Hydrogen in a lens-shaped cavity and an electric field

Hard paraboloids keep an electron to r + z < 4 and r − z < 6, with H = −½∇² − 1/r + 0.2z, in atomic units. Enclose E, the lowest level with L_z = 1, in the 3D continuum.

Bounds are rounded outwards (lower ones down, upper ones up), as are the least and greatest ratios before they are added. Gaps come from the printed numbers.

The cavity runs from z = −3 to 2, so the free atom gives E ≥ −0.125 − 0.6.

With ξ = r + z, η = r − z and ψ = (x + iy) f(ξ)g(η), r(H − ε)ψ/ψ = α(ξ) + β(η) − 1, where
  αf = −ξf″ − 2f′ + (0.05ξ² − ½εξ)f,
  βg = −ηg″ − 2g′ + (−0.05η² − ½εη)g.
For positive f and g that vanish at the wall, min α + min β ≥ 1 proves E ≥ ε, and max α + max β ≤ 1 proves E ≤ ε, since (H − ε)ψ/ψ then has one sign (Barta). Put ξ = 4t in f and η = 6t in g, with derivatives in t from now on. When a quotient's numerator and denominator are expanded in t^j(1 − t)^(n − j), it is a weighted mean of the ratios of their coefficients.

At ε = 0.16:
  αf = −0.25t f″ − 0.5f′ − (0.32t − 0.8t²)f, and a finite α needs f″(1) = −2f′(1),
  f = (1 − t)(36 − 33t + 9t² + 2t³ − t⁴) = 36 − 69t + 42t² − 7t³ − 3t⁴ + t⁵,
  α = (34.5 − 40.02t + 31.86t² − 21.78t³ + 6.56t⁴ + 1.92t⁵ − 0.8t⁶)/(36 − 33t + 9t² + 2t³ − t⁴),
  with ratios 34.5/36 ≈ 0.95833, 166.98/183 ≈ 0.91246, 349.26/384 ≈ 0.90953, 395.46/428 ≈ 0.92397, 249.68/269 ≈ 0.92818, 84.04/91 ≈ 0.92352, 12.24/13 ≈ 0.94154.
  3βg = −0.5t g″ − g′ − (1.44t + 5.4t²)g, and a finite β needs g″(1) = −2g′(1),
  g = (1 − t)(7 + 5t + t³ − 9t⁴ + 4t⁵) = 7 − 2t − 5t² + t³ − 10t⁴ + 13t⁵ − 4t⁶,
  β = (2 + 6.92t − 34t² + 84t³ − 85.44t⁴ + 7.56t⁵ + 42.84t⁶ − 21.6t⁷)/[3(7 + 5t + t³ − 9t⁴ + 4t⁵)],
  with ratios 2/21 ≈ 0.09524, 20.92/162 ≈ 0.12914, 49.52/531 ≈ 0.09326, 87.8/963 ≈ 0.09117, 118.96/1020 ≈ 0.11663, 61.04/615 ≈ 0.09925, 23.16/192 ≈ 0.12063, 2.28/24 ≈ 0.09500.
Since 0.9095 + 0.0911 > 1, E ≥ 0.16.

At ε = 0.21:
  αf = −0.25t f″ − 0.5f′ − (0.42t − 0.8t²)f,
  f = (1 − t)(8 − 7t + 2t²) = 8 − 15t + 9t² − 2t³,
  α = (7.5 − 9.36t + 9.34t² − 6.44t³ + 1.6t⁴)/(8 − 7t + 2t²),
  with ratios 7.5/8 ≈ 0.9375, 20.64/25 ≈ 0.8256, 26.26/29 ≈ 0.9055, 14.16/15 ≈ 0.9440, 2.64/3 ≈ 0.8800.
  6βg = −t g″ − 2g′ − (3.78t + 10.8t²)g,
  g = (1 − t)(12 + 11t + 2t² − 5t³ − 9t⁴ + 3t⁵ + t⁶) = 12 − t − 9t² − 7t³ − 4t⁴ + 12t⁵ − 2t⁶ − t⁷,
  β = (2 + 10.64t − 31.18t² + 93.64t³ − 142.7t⁴ + 32.02t⁵ + 85.86t⁶ − 36.18t⁷ − 10.8t⁸)/[6(12 + 11t + 2t² − 5t³ − 9t⁴ + 3t⁵ + t⁶)],
  with ratios 2/72 ≈ 0.0278, 26.64/642 ≈ 0.0415, 99.3/2490 ≈ 0.0399, 242/5460 ≈ 0.0443, 370.2/7326 ≈ 0.0505, 258.42/6084 ≈ 0.0425, 73.86/3018 ≈ 0.0245, 32.4/810 ≈ 0.0400, 3.3/90 ≈ 0.0367.
Since 0.944 + 0.051 < 1, E ≤ 0.21.

Polynomials fitted to flatten α and β do better, and are checked exactly. Numerical solutions guide the fits and each ε. The ranges are taken at ε ≈ E, and gaps are relative to the rise 0.301 above the free level. Degree 2 gave no enclosure.
degree | range of α | range of β | lower | upper | relative gap | seconds
3 | 0.048 | 0.40 | −0.04 | 0.26 | 1.0 | 0.2
4 | 0.048 | 0.18 | 0.11 | 0.26 | 0.50 | 0.2
6 | 1.8e-4 | 0.0029 | 0.1753 | 0.1770 | 0.0056 | 0.1
8 | 1.0e-5 | 2.1e-4 | 0.17607 | 0.17619 | 4.0e-4 | 0.2
11 | 6.1e-9 | 4.2e-7 | 0.17612929 | 0.17612953 | 8.0e-7 | 0.2
15 | 4.8e-14 | 3.4e-11 | 0.176129412548 | 0.176129412569 | 7.0e-11 | 0.3
α and β approach the separation constants 0.9156 and 0.0844 (uncertified).

Varying the limit on r + z:
limit on r + z | lower | upper
2.8 | 0.38226 | 0.38227
3.6 | 0.22494 | 0.22495
4 | 0.17612 | 0.17613
5.6 | 0.07854 | 0.07855